Seven quantum particles joined as a network of 10 bonds: bounds from springs

Seven distinguishable particles of mass 1 move in the one-dimensional continuum at zero total momentum. They are bonded along 12, 14, 15, 16, 23, 26, 34, 36, 45, 47, and H = Σpᵢ²/2mᵢ + Σ_bonds v(r), with ħ = 1. Bound the ground-state energy E for v = √r and v = r^(3/2).

Bounds are rounded outwards (lower ones down, upper ones up), and the constants in their formulas in the safe direction; error margins can move even an exact value by one in its last digit. Percentages come from the printed numbers.

If the kinetic energy is at least Σap², with each p conjugate to its bond, then E is at least the sum of the lowest levels e(a) of ap² + v. The naive split divides each particle's 1/2m equally among its bonds. Any springs kr²/2 on the bonds give a split that wastes nothing: if their ground state has ⟨r²⟩ = (1/2)D on a bond, then a = kD²/2 and p = Σₗ⟨rₗ·r⟩pₗ/⟨r²⟩ (optimized Hall–Post). In the tables D, a and e are rounded down in turn, and sums count each bond of a row. For k = 1 the normal modes' z = ω² solve (z − 4)(z² − 6z + 7)(z³ − 10z² + 27z − 16) = 0, and are 0.823, 1.59, 3.32, 4, 4.41, 5.86, so Σω = ΣD ≈ 10.51.
bonds | naive a | D | a
12, 16 | 1/8 + 1/6 = 7/24 | 0.998713 | 0.498713
14 | 1/8 + 1/8 = 1/4 | 0.955641 | 0.456624
15 | 1/8 + 1/4 = 3/8 | 1.078981 | 0.582099
23, 36 | 1/6 + 1/6 = 1/3 | 1.022376 | 0.522626
26 | 1/6 + 1/6 = 1/3 | 0.999999 | 0.499999
34 | 1/6 + 1/8 = 7/24 | 1.050728 | 0.552014
45 | 1/8 + 1/4 = 3/8 | 1.078981 | 0.582099
47 | 1/8 + 1/2 = 5/8 | 1.303145 | 0.849093

For v = √r, scaling gives e(a) ≥ 1.05961 a^(1/5). The best springs obey k ∝ 1/D^(3/4), solved by iteration (0.06 s) and rounded.
bond | naive e | e at k = 1 | tuned k | D | a | e
12 (×2) | 0.8281 | 0.92196 | 0.97 | 1.01677 | 0.50140 | 0.92296
14 | 0.8030 | 0.90585 | 1 | 0.97921 | 0.47942 | 0.91472
15 | 0.8708 | 0.95092 | 0.9 | 1.12777 | 0.57233 | 0.94770
23 (×2) | 0.8505 | 0.93064 | 0.95 | 1.04780 | 0.52149 | 0.93024
26 | 0.8505 | 0.92244 | 0.97 | 1.01797 | 0.50258 | 0.92339
34 | 0.8281 | 0.94088 | 0.92 | 1.09083 | 0.54735 | 0.93928
45 | 0.8708 | 0.95092 | 0.9 | 1.13311 | 0.57777 | 0.94950
47 | 0.9645 | 1.02550 | 0.72 | 1.52013 | 0.83188 | 1.02131
Summing over bonds gives E ≥ 8.5449 (naive), 9.40171 (k = 1) and 9.40230 (tuned k). Parabolas α + 0.778 kr²/2 that touch v lie above it, so envelope theory gives Σα + (1/2)Σω ≤ 6.6539 + 5.0315 × √0.778, and E ≤ 11.0919. A Gaussian with variances sD has ⟨H⟩ ≤ 1.2579/s + 8.4074 s^(1/4), so E ≤ 9.4838 at s = 0.663. Write it as exp(−ρ²/4s). Any function of this hyperradius ρ sees at most −0.83860∇² + 5.5466 √ρ in 6 dimensions, the operator that reproduces those terms, so E ≤ 9.4599.
Thus 9.40230 ≤ E ≤ 9.4599. Relative to the best upper bound, the three splits fall short by 9.7%, 0.62% and 0.61%, and the envelope misses by 17%. Tuning the springs closes 1% of the gap left at k = 1.

For v = r^(3/2), scaling gives e(a) ≥ 1.00118 a^(3/7). The best springs obey k ∝ 1/D^(1/4), solved by iteration (0.05 s) and rounded.
bond | naive e | e at k = 1 | tuned k | D | a | e
12 (×2) | 0.5904 | 0.743052 | 0.99 | 1.004592 | 0.499556 | 0.743590
14 | 0.5526 | 0.715498 | 1 | 0.962321 | 0.463030 | 0.719783
15 | 0.6575 | 0.793956 | 0.97 | 1.092916 | 0.579315 | 0.792326
23 (×2) | 0.6252 | 0.758118 | 0.98 | 1.031484 | 0.521340 | 0.757318
26 | 0.6252 | 0.743873 | 0.99 | 1.006309 | 0.501265 | 0.744679
34 | 0.5904 | 0.776102 | 0.98 | 1.061380 | 0.551998 | 0.776093
45 | 0.6575 | 0.793956 | 0.97 | 1.094176 | 0.580652 | 0.793109
47 | 0.8185 | 0.933392 | 0.92 | 1.355208 | 0.844830 | 0.931381
Summing over bonds gives E ≥ 6.3329 (naive), 7.759117 (k = 1) and 7.759187 (tuned k). Parabolas α + 1.96 kr²/2 that touch v lie above it, so envelope theory gives Σα + (1/2)Σω ≤ 1.2052 + 5.1889 × √1.96, and E ≤ 8.4697. A Gaussian with variances sD has ⟨H⟩ ≤ 1.29723/s + 9.00526 s^(3/4), so E ≤ 7.7705 at s = 0.39. Functions of its hyperradius see at most −0.864820∇² + 2.42125 ρ^(3/2) in 6 dimensions, so E ≤ 7.7667.
Thus 7.759187 ≤ E ≤ 7.7667. Relative to the best upper bound, the three splits fall short by 18%, 0.098% and 0.097%, and the envelope misses by 9.1%. Tuning the springs closes under 1% of the gap left at k = 1.